Sum-rule bounds on the π polarizability of phenylacetylene

Phenylacetylene, C₈H₆, is the planar ring C(CCH)–CH–CH–CH–CH–CH, numbered 1 to 6 in that order, with C7–C8 on C1. The ring atoms lie on a circle in the yz plane, with z pointing from its centre to C1 and numbers increasing from +z towards +y, and outside bonds are radial. Its bonds, and their symmetric copies, are C1–C2 = 1.41, C2–C3 = 1.40, C3–C4 = 1.40, C1–C7 = 1.43, C7–C8 = 1.21 and C–H = 1.09 Å. Ĥ is the Coulomb Hamiltonian of 8 π electrons (46 more are frozen) in 8 orbitals: π₁² π₂² π₃² π₄² of Hartree–Fock (RHF) in cc-pVDZ, and the 4 virtual π combinations closest to the STO-3G space. Its rounded integrals define a finite-basis problem, not the continuum one. Energies are in Eh, with totals counted from E(RHF) = −306.400 Eh. The Fock levels are π₁ −0.520 (24% on C1), π₂ −0.425 (34% on C7), π₃ −0.343, π₄ −0.317, π₅ 0.192, π₆ 0.232, π₇ 0.373 (28% on C7) and π₈ 0.489 (24% on C1). Percentages are uncertified weights of orbitals on atoms and, below, of vectors in excitations i → a of the RHF determinant (only the largest are listed).

ψ is the lowest of 924 ¹A₁ states (in C₂v). An excited state n, at ω above it, has strength s = |⟨n|Z|ψ⟩|², where Z sums the electrons' coordinates. Bound α_zz = 2Σs/ω, and likewise α_yy, in atomic units, from the sums m_k = Σsωᵏ, which are expectation values in ψ, and a sharp floor under ω. Bounds are rounded outwards. Widths are taken from the printed bounds; other table entries, intermediate steps and diagnostics use unrounded values.

Z takes ψ into 923 excited ¹A₁ states, as 55% π₄ → π₅, 25% π₃ → π₆ and 4.4% π₂ → π₇. The lowest (22% π₂ → π₅) has ω ≥ Δ = 0.345. Both ψ and Δ come from an untimed diagonalization, and are then verified. The sums are m₀ = 8.01692, m₁ = 3.27232, m₂ = 1.38638 and m₃ = 0.623097. Putting every ω at Δ gives Unsöld's α_zz ≤ 2m₀/Δ = 16.034/0.345 ≈ 46.5. The mean is a₁ = m₁/m₀ = 0.40818, so by convexity α_zz ≥ 16.034/0.40818 ≈ 39.2. With the variance b₁² = m₂/m₀ − a₁² ≈ 0.00632, the worst case is a 2×2 matrix with elements a₁, b₁ and a* that has one level at Δ. That needs a* = 0.345 + 0.00632/(0.40818 − 0.345) ≈ 0.445, so α_zz ≤ 16.034/(0.40818 − 0.00632/0.4451) ≈ 40.7. From m₃ the true element is a₂ ≈ 0.7202, and 16.034/(0.40818 − 0.00632/0.7202) ≈ 40.14 is a lower bound again. In general the sums through m_2k fix k Lanczos steps, and α_zz = 2m₀/(a₁ − b₁²/(a₂ − b₂²/…)). As the derivatives of 1/ω alternate in sign, this is too low when cut off after a_k (Gauss), and too high when closed by the a* that puts a pole at Δ (Radau):
k | a_k | b_k | a* | α_zz ≥ | ≤ | width/middle
1 | 0.4082 | 0.07952 | 0.4451 | 39.2 | 40.7 | 3.8%
2 | 0.7202 | 0.2610 | 0.5926 | 40.14 | 40.32 | 0.45%
3 | 1.010 | 0.4039 | 0.7356 | 40.236 | 40.267 | 0.077%
4 | 1.150 | 0.4377 | 0.8068 | 40.2534 | 40.2590 | 0.014%

The 4 steps take 5 ms. At k = 2, Gauss puts the rounded strengths 7.580 at 0.389 and 0.437 at 0.739, and Radau 3.437 at 0.345, 4.465 at 0.443 and 0.114 at 0.933. The uncertified spectrum's main lines are 0.540 at 0.346 (22% π₂ → π₅), 2.29 at 0.355 (69% π₄ → π₅) and 4.40 at 0.409 (69% π₃ → π₆). Radau's pole at Δ gives 49% of its bound, but the real level only 7.8% of α_zz. The upper side has 33% of the unrounded slack. The oscillator strengths sum to 2m₁ = 6.54, against 8 active electrons.

Y takes ψ into 840 excited ¹B₂ states, as 39% π₃ → π₅, 33% π₄ → π₆ and 9.8% π₂ → π₆. The lowest (39% π₃ → π₅) has ω ≥ Δ = 0.233. Here m₀ = 4.388, so α_yy ≤ 8.776/0.233 ≈ 37.7, and then:
k | a_k | b_k | a* | α_yy ≥ | ≤ | width/middle
1 | 0.4358 | 0.07927 | 0.2640 | 20.1 | 21.4 | 6.3%
2 | 0.8296 | 0.2651 | 0.3572 | 20.49 | 20.61 | 0.58%
3 | 0.9567 | 0.3968 | 0.4957 | 20.528 | 20.549 | 0.10%

By each table's last row, the difference α_zz − α_yy lies in [19.7044, 19.7310], and its sign is settled at k = 1. At a frequency ν < 0.345, 2/ω becomes 1/(ω − ν) + 1/(ω + ν). At k = 4, the ν² coefficient of α_zz lies in [265.51, 266.21], and α_zz(ν) in:
ν | k = 1 | k = 2 | k = 4
0.1 | [41.7, 43.9] | [42.92, 43.23] | [43.103, 43.119]
0.21 | [53.4, 60.0] | [56.2, 57.9] | [57.06, 57.26]
0.31 | [92.8, 167.4] | [108, 144] | [117, 129]